The third gap of the optical superlattice −3 cos 2x − 10 cos 8x + 8 cos 10x

An atom on the infinite line has H = −d²/dx² + V with V = −3 cos 2x − 10 cos 8x + 8 cos 10x, of period π, in recoil units. Bound the gap between bands 3 and 4.

Bounds are rounded outwards (lower ones down, upper ones up). Percentages, and bounds on the gap for this V, come from the printed numbers.

V is even, so by Floquet theory gap n lies between the levels aₙ and bₙ that grow out of cos nx and sin nx. Here they are a₃ and b₃, of antiperiod π. Subdividing the period proves V ≥ v = −15.1, against −21 from the amplitudes alone.

a₃ is the second level among cos x, cos 3x, cos 5x, …, where
V cos x = −1.5 cos x − 1.5 cos 3x − 5 cos 7x − cos 9x + 4 cos 11x
V cos 3x = −1.5 cos x − 6.5 cos 5x + 4 cos 7x − 5 cos 11x + 4 cos 13x
V cos 5x = −6.5 cos 3x + 4 cos 5x − 1.5 cos 7x − 5 cos 13x + 4 cos 15x
V cos 7x = −5 cos x + 4 cos 3x − 1.5 cos 5x − 1.5 cos 9x − 5 cos 15x + 4 cos 17x
V cos 9x = −cos x − 1.5 cos 7x − 1.5 cos 11x − 5 cos 17x + 4 cos 19x
Twice the mean of f(H − E)g, for f and g up to cos 9x, is the matrix

  [−0.5 − E, −1.5, 0, −5, −1]
  [−1.5, 9 − E, −6.5, 4, 0]
  [0, −6.5, 29 − E, −1.5, 0]
  [−5, 4, −1.5, 49 − E, −1.5]
  [−1, 0, 0, −1.5, 81 − E]

At E = 6.93 its pivots in Gaussian elimination (exact in sign) are −7.43, 2.37, 4.26, −0.174 and 120. As two are negative, min–max gives a₃ < 6.93. On the omitted waves H − E ≥ q² + v − E, where q ≥ 11 is the wave number. So the Schur complement is at least the matrix minus Σ uuᵀ/(q² + v − E), with u each wave's column of couplings. For the lower bound take E = 6.6:

omitted | u | denominator
cos 11x | (4, −5, 0, 0, −1.5) | 121 − 15.1 − 6.6 = 99.3
cos 13x | (0, 4, −5, 0, 0) | 169 − 15.1 − 6.6 = 147.3
cos 15x | (0, 0, 4, −5, 0) | 225 − 15.1 − 6.6 = 203.3
cos 17x | (0, 0, 0, 4, −5) | 289 − 15.1 − 6.6 = 267.3
cos 19x | (0, 0, 0, 0, 4) | 361 − 15.1 − 6.6 = 339.3

The entries that change are
(1, 1): −7.1 − 16/99.3 ≈ −7.2611
(1, 2): −1.5 + 20/99.3 ≈ −1.2986
(1, 5): −1 + 6/99.3 ≈ −0.9396
(2, 2): 2.4 − 25/99.3 − 16/147.3 ≈ 2.0396
(2, 3): −6.5 + 20/147.3 ≈ −6.3642
(2, 5): 0 − 7.5/99.3 ≈ −0.0755
(3, 3): 22.4 − 25/147.3 − 16/203.3 ≈ 22.1516
(3, 4): −1.5 + 20/203.3 ≈ −1.4016
(4, 4): 42.4 − 25/203.3 − 16/267.3 ≈ 42.2172
(4, 5): −1.5 + 20/267.3 ≈ −1.4252
(5, 5): 74.4 − 2.25/99.3 − 25/267.3 − 16/339.3 ≈ 74.2367

The pivots become −7.26, 2.27, 4.32, 0.0732 and 34.1. As only one is negative, a₃ ≥ 6.6.

b₃ is the second level among sin x, sin 3x, sin 5x, …, where
V sin x = 1.5 sin x − 1.5 sin 3x + 5 sin 7x − 9 sin 9x + 4 sin 11x
V sin 3x = −1.5 sin x + 3.5 sin 5x − 4 sin 7x − 5 sin 11x + 4 sin 13x
V sin 5x = 3.5 sin 3x − 4 sin 5x − 1.5 sin 7x − 5 sin 13x + 4 sin 15x
V sin 7x = 5 sin x − 4 sin 3x − 1.5 sin 5x − 1.5 sin 9x − 5 sin 15x + 4 sin 17x
V sin 9x = −9 sin x − 1.5 sin 7x − 1.5 sin 11x − 5 sin 17x + 4 sin 19x
Up to sin 9x the matrix is

  [2.5 − E, −1.5, 0, 5, −9]
  [−1.5, 9 − E, 3.5, −4, 0]
  [0, 3.5, 21 − E, −1.5, 0]
  [5, −4, −1.5, 49 − E, −1.5]
  [−9, 0, 0, −1.5, 81 − E]

At E = 7.92 its pivots are −5.42, 1.50, 4.89, 1.08 and −65.9. As two are negative, b₃ < 7.92. For the lower bound take E = 7.44:

omitted | u | denominator
sin 11x | (4, −5, 0, 0, −1.5) | 121 − 15.1 − 7.44 = 98.46
sin 13x | (0, 4, −5, 0, 0) | 169 − 15.1 − 7.44 = 146.46
sin 15x | (0, 0, 4, −5, 0) | 225 − 15.1 − 7.44 = 202.46
sin 17x | (0, 0, 0, 4, −5) | 289 − 15.1 − 7.44 = 266.46
sin 19x | (0, 0, 0, 0, 4) | 361 − 15.1 − 7.44 = 338.46

The entries that change are
(1, 1): −4.94 − 16/98.46 ≈ −5.102503
(1, 2): −1.5 + 20/98.46 ≈ −1.296872
(1, 5): −9 + 6/98.46 ≈ −8.939062
(2, 2): 1.56 − 25/98.46 − 16/146.46 ≈ 1.196845
(2, 3): 3.5 + 20/146.46 ≈ 3.636556
(2, 5): 0 − 7.5/98.46 ≈ −0.076173
(3, 3): 13.56 − 25/146.46 − 16/202.46 ≈ 13.310277
(3, 4): −1.5 + 20/202.46 ≈ −1.401215
(4, 4): 41.56 − 25/202.46 − 16/266.46 ≈ 41.376472
(4, 5): −1.5 + 20/266.46 ≈ −1.424942
(5, 5): 73.56 − 2.25/98.46 − 25/266.46 − 16/338.46 ≈ 73.396052

The pivots become −5.10, 1.53, 4.65, 1.29 and 3.41. As only one is negative, b₃ ≥ 7.44.

So 0.51 ≤ b₃ − a₃ ≤ 1.32. With other numbers of waves in each sector:

waves | a₃ | b₃ | uncertainty/gap | time
2 | [2.5, 9.3] | [5.4, 9.4] | 1260% | 7 ms
3 | [6.41, 7.34] | [7.2, 8.5] | 260% | 7 ms
4 | [6.59, 6.93] | [7.43, 7.94] | 99% | 6 ms
5 | [6.60, 6.93] | [7.44, 7.92] | 94% | 3 ms
6 | [6.637, 6.690] | [7.48, 7.67] | 28% | 3 ms
7 | [6.641, 6.655] | [7.498, 7.511] | 3.1% | 3 ms
8 | [6.64206, 6.64286] | [7.4993, 7.5007] | 0.26% | 2 ms
9 | [6.64208, 6.64242] | [7.49934, 7.49991] | 0.11% | 2 ms
10 | [6.64209, 6.64226] | [7.49936, 7.49969] | 0.058% | 3 ms
11 | [6.6421021, 6.6421053] | [7.499371, 7.499422] | 0.0063% | 3 ms
12 | [6.6421022, 6.6421043] | [7.4993728, 7.4993750] | 0.00050% | 3 ms

The gap therefore lies in [0.8572685, 0.8572728]. Against b₃ ≈ 7.4994, the upper bound from five waves, 7.9108, is 0.4114 too high and the lower one, 7.4405, is 0.0589 too low. Using the smallest denominator throughout would leave it 0.1576 too low. Aronszajn's projection of V − v on the same waves leaves it 0.0365 too low.

Perturbatively, a₃ − b₃ is about twice the amplitude for scattering from wave number −3 to 3. Keeping only forward steps:
−3 → −1 → 1 → 3: (−1.5)×(−1.5)×(−1.5)/(8×8) ≈ −0.0527
Twice that is about −0.105, which is 0.122 times the true value.

Changing one amplitude:

amplitude of cos 10x | a₃ − b₃
−8 | [−2.56, −2.55]
0 | [−1.65, −1.64]
4 | [−1.24, −1.23]
8 | [−0.858, −0.857]
16 | [−0.204, −0.203]
24 | [0.345, 0.346]

The change of sign proves that gap 3 closes for some amplitude between 16 and 24.